Lowest level of a polyomino of 16 squares with attractive walls

· A B C · · · ·
· · D E F G H I
· J K L M N · ·
O P · · · · · ·

In the union of these 16 unit squares, a particle has the energy ∫|∇ψ|² + ∮αψ², so that ∂ψ/∂n + αψ = 0 on the boundary. Here α = −0.5 on every wall. Bound the lowest eigenvalue λ, in the continuum. How does λ respond to a change of one wall?

Bounds are rounded outwards (lower ones down, upper ones up). Gaps come from the printed bounds.

A constant ψ gives λ ≤ (−0.5×26)/16 = −13/16. Along a straight run of squares, the energy per unit probability is at least the lowest level of an interval with the same length and end coefficients.

direction | runs | length | α at the ends | level ≥
along x | ABC | 3 | −0.5, −0.5 | −0.436
along x | DEFGHI | 6 | −0.5, −0.5 | −0.293
along x | JKLMN | 5 | −0.5, −0.5 | −0.318
along x | OP | 2 | −0.5, −0.5 | −0.596
along y | A, H, I, O | 1 | −0.5, −0.5 | −1.090
along y | BDK, CEL | 3 | −0.5, −0.5 | −0.436
along y | FM, GN, JP | 2 | −0.5, −0.5 | −0.596

No square's two runs are cheaper than O's, so slicing gives λ ≥ −1.686.

From above, try a piecewise bilinear ψ with these corner values:

 ·  3  2  1  2  ·  ·  ·  ·
 ·  3  2  1  1  3  6 12 20
 ·  6  3  1  1  2  5 12 20
13  7  4  2  2  3  4  ·  ·
13  8  9  ·  ·  ·  ·  ·  ·

Summed over A to P, ∫|∇ψ|² = (6 + 6 + 4 + 16 + 0 + 16 + 60 + 256 + 384 + 60 + 30 + 6 + 12 + 28 + 184 + 76)/6 = 572/3 and ∫ψ² = (228 + 84 + 58 + 118 + 36 + 118 + 606 + 2884 + 9408 + 930 + 240 + 84 + 150 + 454 + 3874 + 1798)/36 = 10535/18. The integral of ψ² is 1760 where α = −0.5. So λ ≤ −12408/10535 ≤ −1.177.

Hersch's method gives each shared edge its own number p, and adds p∫ψ² over that edge to the energy on one side and −p∫ψ² on the other, which changes nothing in total. Each square then separates into intervals with these Robin coefficients at their ends (α at walls), and λ is at least the lowest square's level. The table gives each interval's two coefficients and its ground state, with rounded constants and coordinates measured within the square, and adds up the exact levels, each rounded down.

square | x ends: ground state | y ends: ground state | level ≥
A | (−0.5, 0.56): sinh(0.464(1−x) + 1.2) | (−0.5, −0.5): cosh(1.04y − 0.52) | −0.216 − 1.090 = −1.306
B | (−0.56, 0.25): cosh(0.707(1−x) + 0.37) | (−0.23, −0.5): cosh(0.894y − 0.26) | −0.501 − 0.801 = −1.302
C | (−0.25, −0.5): cosh(0.905x − 0.28) | (0.15, −0.5): cosh(0.692y + 0.22) | −0.820 − 0.480 = −1.300
D | (−0.5, 0.7): sinh(0.375(1−x) + 0.60) | (−0.92, 0.23): cosh(1.07(1−y) + 0.22) | −0.141 − 1.148 = −1.289
E | (−0.7, 0.35): cosh(0.818(1−x) + 0.46) | (−0.43, −0.15): cosh(0.796(1−y) − 0.19) | −0.670 − 0.634 = −1.304
F | (−0.35, −0.21): cosh(0.770(1−x) − 0.28) | (−0.13, −0.5): cosh(0.841y − 0.16) | −0.594 − 0.707 = −1.301
G | (0.21, −0.76): cosh(0.927x + 0.23) | (0.2, −0.5): cosh(0.666y + 0.31) | −0.859 − 0.444 = −1.303
H | (0.76, −0.56): sinh(0.460x + 0.70) | (−0.5, −0.5): cosh(1.04y − 0.52) | −0.212 − 1.090 = −1.302
I | (0.56, −0.5): sinh(0.464x + 1.2) | (−0.5, −0.5): cosh(1.04y − 0.52) | −0.216 − 1.090 = −1.306
J | (−0.5, 1.1): sin(0.204(1−x) + 0.18) | (−0.7, −0.5): cosh(1.16(1−y) − 0.46) | 0.041 − 1.346 = −1.305
K | (−1.1, 0.94): cosh(1.12(1−x) + 1.2) | (−0.5, 0.92): sinh(0.187(1−y) + 0.21) | −1.256 − 0.036 = −1.292
L | (−0.94, 0.6): cosh(1.01(1−x) + 0.69) | (−0.5, 0.43): cosh(0.540(1−y) + 1.1) | −1.012 − 0.292 = −1.304
M | (−0.6, −0.08): cosh(0.897(1−x) − 0.089) | (−0.5, 0.13): cosh(0.703(1−y) + 0.19) | −0.806 − 0.495 = −1.301
N | (0.08, −0.5): cosh(0.729x + 0.11) | (−0.5, −0.2): cosh(0.878(1−y) − 0.23) | −0.532 − 0.772 = −1.304
O | (−0.5, 0.56): sinh(0.464(1−x) + 1.2) | (−0.5, −0.5): cosh(1.04y − 0.52) | −0.216 − 1.090 = −1.306
P | (−0.56, −0.5): cosh(1.08(1−x) − 0.50) | (−0.5, 0.7): sinh(0.375(1−y) + 0.60) | −1.162 − 0.141 = −1.303

Hence λ ≥ −1.306, set by A, I and O. Subdividing tightens this. Each row below uses the optimal p on its grid for the lower bound, and Rayleigh–Ritz with piecewise biquadratic functions for the upper one. Graded parts grow as 1:3:5:… from both ends.

parts per side | numbers p | functions | lower | upper | gap/(−upper) | time
1 | 19 | 91 | −1.304 | −1.275 | 2.3% | 6 ms
2 equal | 102 | 309 | −1.290 | −1.277 | 1.0% | 20 ms
4 graded | 460 | 1129 | −1.2823 | −1.2790 | 0.26% | 40 ms
8 graded | 1944 | 4305 | −1.28014 | −1.27931 | 0.065% | 0.2 s
16 graded | 7984 | 16801 | −1.27957 | −1.27935 | 0.017% | 0.8 s

With a single wall changed, the same two methods give these enclosures of λ, for seven of the 16 walls.

wall | α | lower | upper
right of C | −0.5 → 0 | −1.279 | −1.278
top of O | −0.5 → 0 | −1.273 | −1.272
top of ABC | −0.5 → 0 | −1.278 | −1.276
top of J | −0.5 → 0 | −1.273 | −1.272
right of N | −0.5 → 0 | −1.279 | −1.277
left of J | −0.5 → 0 | −1.273 | −1.272
bottom of A | −0.5 → 0 | −1.278 | −1.277